Rydberg blockade on a king's graph with vacancies (9 atoms), at detuning Δ = 4

9 atoms sit on a square grid of spacing 1 (dots are empty):
  1  .  .  .  2
  3  4  5  6  .
  7  .  8  9  .
A radius of 1.6 blockades 14 pairs: 1–3, 1–4, 2–6, 3–4, 3–7, 4–5, 4–7, 4–8, 5–6, 5–8, 5–9, 6–8, 6–9, 8–9. No such pair may be doubly excited. In units of half the Rabi frequency, H = −Σ σˣᵢ − Δk on the allowed configurations, where k counts excited atoms and Δ = 4. Bound the lowest energy E₀.

Bounds, including those on Hψ/ψ, ⟨k⟩ and the cliques' levels, are rounded outwards (lower ones down, upper ones up). Widths come from the printed bounds.

Keeping the blockade only inside the cliques {1}, {2}, {3,4,7}, {5,6,8,9} enlarges the space, which can only lower the energy. Each clique is then a superatom whose drive grows as √size, with lowest level −(4 + √(16 + 4×4))/2 > −4.829, −(4 + √(16 + 4×3))/2 > −4.646 and −(4 + √(16 + 4×1))/2 > −4.237, so E₀ ≥ −4.829 − 4.646 − 2×4.237 = −17.949.

Off-diagonal elements are ≤ 0, so E₀ ≥ min Hψ/ψ for any ψ > 0 (Barta). The N(k) configurations with k excitations leave at most F(k) atoms free to be excited. Take ψ = 1.55ᵏ. Then Hψ/ψ (last column) is lowest for an excited set that leaves the most free:
k | N | such a set | its free atoms | F | −k/1.55 − 4k − 1.55F ≥
0 | 1 | {} | {1…9} | 9 | −13.95
1 | 9 | {2} | {1,3,4,5,7,8,9} | 7 | −15.5
2 | 22 | {1,7} | {2,5,6,8,9} | 5 | −17.05
3 | 15 | {1,2,7} | {5,8,9} | 3 | −18.59
4 | 3 | {1,2,5,7} | {} | 0 | −18.59
So this ψ gives E₀ ≥ −18.59. From above, ψ = 4.9ᵏ weights the rows by N×24.01ᵏ ≈ 1, 216, 12,683, 207,619, 996,988. The unrounded weights give ⟨k⟩ ≥ 3.808, so E₀ ≤ −(4 + 2/4.9)⟨k⟩ ≤ −16.78.

Now let ψ be any function of k. Barta gives E₀ ≥ −18.47 if every ratio r(k) = ψ(k+1)/ψ(k) has F(k)r(k) ≤ 18.47 − 4k − k/r(k−1). Rounding each down:
  r(0) = 18.47/9 → 2.052
  r(1) = (18.47 − 4 − 1/2.052)/7 → 1.997
  r(2) = (18.47 − 8 − 2/1.997)/5 → 1.893
  r(3) = (18.47 − 12 − 3/1.893)/3 → 1.628
and finally 18.47 − 16 − 4/1.628 ≈ 0.013 ≥ 0. This is a tridiagonal eigenproblem with squared off-diagonals (k+1)F(k) = 9, 14, 15, 12. Rayleigh's upper bound replaces F(k) by its mean (k+1)N(k+1)/N(k), giving 9, 2²×22/9 ≈ 9.78, 3²×15/22 ≈ 6.14, 4²×3/15 ≈ 3.20.

Or each excited atom brings its own factor:
atoms | neighbours | factor | true occupation ≈
2 | 2: {6} | 4.04 | 0.95
1, 7 | 1: {3,4} | 4.03 | 0.95
3 | 3: {1,4,7} | 0.22 | 0.0002
9 | 9: {5,6,8} | 1.55 | 0.29
5, 8 | 5: {4,6,8,9} | 1.55 | 0.29
6 | 6: {2,5,8,9} | 0.2 | 0.0003
4 | 4: {1,3,5,7,8} | 0.22 | <0.0001
Of the 50 configurations, none is worse than the first of these three:
  {4,6} excited, none free: −8 − 1/0.22 − 1/0.2 ≥ −17.546
  {3,6} excited, none free: −8 − 1/0.22 − 1/0.2 ≥ −17.546
  {6} excited, {1,3,4,7} free: −4 − 1/0.2 − 2×4.03 − 2×0.22 ≥ −17.500
So E₀ ≥ −17.546, against −18.59 with one factor.

Barta's and Rayleigh's bounds, each optimized separately, with parameters counted after symmetry and widths relative to the 1.35619 that driving provably gains below −16:
  ψ(k), from the two tridiagonal eigenvalues (4 parameters): [−18.4613, −16.7945], 123%
  a factor per excited atom (7 parameters): [−17.3899, −17.3561], 2.5%
  × a function of k (10 parameters): [−17.3664, −17.3561], 0.76%
  × a factor per free atom (14 parameters): [−17.35660, −17.35619], 0.030%
  × pair factors at distance 2 in the blockade graph (18 parameters): [−17.356283, −17.356190], 0.0069%
  eigenvector (all 50 configurations): [−17.356191, −17.356190]

Eigenvectors also give E₀ ≥ −16.4305 at Δ = 3.75 and −18.2889 at 4.25. By concavity in Δ, the ground state's ⟨k⟩ lies between 4(17.35619 − 16.4305) = 3.70276 and 4(18.2889 − 17.35619) = 3.73084. So a measurement finds one of the 3 maximum independent sets with probability ≥ ⟨k⟩ − 3 ≥ 0.70276 (numerically 0.74).